Randomly frozen atoms in a harmonic face-centred cubic lattice: the zero-point energy

Atoms of mass 1 on the infinite face-centred cubic lattice have one displacement x each. A site has 12 neighbours. A bond costs ½K(x_i − x_j)², with K = 1. Independently, with probability 1/4, each atom is frozen in place.
Bound the quantum ground-state energy per atom, e, with ħ = 1.

Bounds and ranges, including those in percent, are rounded outwards (lower ends down, upper ends up). Gaps and other percentages come from the printed bounds.

Let ξ = 1 or 0 be the factor on an atom's inverse mass, so that ξ_k = ⟨ξᵏ⟩ = 3/4 for every k ≥ 1. With D the force-constant matrix in mass-weighted coordinates, e = ½ tr √D per atom. This is 1.706606 to 1.706628 if every ξ = 1, and 0 if every ξ = 0. It is jointly concave in the ξ's and, as a trace norm, jointly convex in their square roots. By Jensen's inequality, the uniform crystal with ξ = 3/4 gives e ≤ 1.478, and that with ξ = 9/16 = ⟨√ξ⟩² gives e ≥ 1.279. The latter is also the energy of two pure domains, up to rounding.

At most μ₀ = 3/4 mode per atom can have ω > 0. The moments μ_k = tr Dᵏ per atom are sums over closed walks on the atoms. Staying has the weight 12/m, and stepping along a bond −K/m. Using one atom j times brings a factor ξ_j:
μ₁ = 12ξ₁ = 9
μ₂ = 144ξ₂ + 12ξ₁² = 459/4
μ₃ = 1728ξ₃ + 432ξ₁ξ₂ − 48ξ₁³ = 6075/4
μ₄ = 20736ξ₄ + 6912ξ₁ξ₃ + 3468ξ₂² − 2040ξ₁²ξ₂ + 264ξ₁⁴ = 659637/32
μ₅ = 248832ξ₅ + 103680ξ₁ξ₄ + 104400ξ₂ξ₃ − 26640ξ₁²ξ₃ − 26880ξ₁ξ₂² + 13440ξ₁³ξ₂ − 1680ξ₁⁵ = 18236421/64

Now 2e sums ω over the modes, and μ_k sums ω²ᵏ. By Hölder's inequality, e ≤ ½√(μ₀μ₁) ≤ 1.2991 and e ≥ ½√(μ₁³/μ₂) ≥ 1.2602. Polynomials that are nonnegative for ω ≥ 0 and have no odd power beyond ω, summed over the modes, do better:
(ω − 3)²(ω − 4)²(ω² + 14ω + 61) = ω⁶ − 62ω⁴ + 2245ω² − 8232ω + 8784 ≥ 0, so 16464e ≤ 8784μ₀ + 2245μ₁ − 62μ₂ + μ₃, or e ≤ 1.2875.
ω(ω − 3)²(ω − 4)²(61ω³ + 854ω² + 4309ω + 8232) = 61ω⁸ − 3194ω⁶ + 64621ω⁴ − 762480ω² + 1185408ω ≥ 0, so 2370816e ≥ 762480μ₁ − 64621μ₂ + 3194μ₃ − 61μ₄, or e ≥ 1.2824.

Such polynomials with n double roots need the moments up to μ_2n, and the best roots are Gauss nodes. The moments are exact, from an expansion in the fluctuations of ξ with the listed number of terms.
n | μ_2n/μ_(2n−1) | terms | e ≥ | e ≤ | gap/upper bound | seconds from n − 1 to n
2 | 13.6 | 782 | 1.2836 | 1.2871 | 0.27% | 0.005
3 | 14.0 | 11566 | 1.28603 | 1.28652 | 0.038% | 0.03
4 | 14.3 | 157364 | 1.286380 | 1.286460 | 0.0062% | 0.3
5 | 14.5 | 2070284 | 1.286439 | 1.286454 | 0.0012% | 7
In all, 1.286439 ≤ e ≤ 1.286454.

The random mixture lies 0.505% to 0.508% above two pure domains. At other probabilities, with n = 4:
probability | μ₁ | μ₂ | e ≥ | e ≤ | excess over domains
0.1 | 10.8 | 139.32 | 1.53912 | 1.53952 | 0.20% to 0.24%
0.5 | 6 | 75 | 0.860888 | 0.860894 | 0.887% to 0.890%
0.75 | 3 | 36.75 | 0.431814 | 0.431815 | 1.208% to 1.211%
0.9 | 1.2 | 14.52 | 0.173020 | 0.173021 | 1.381% to 1.384%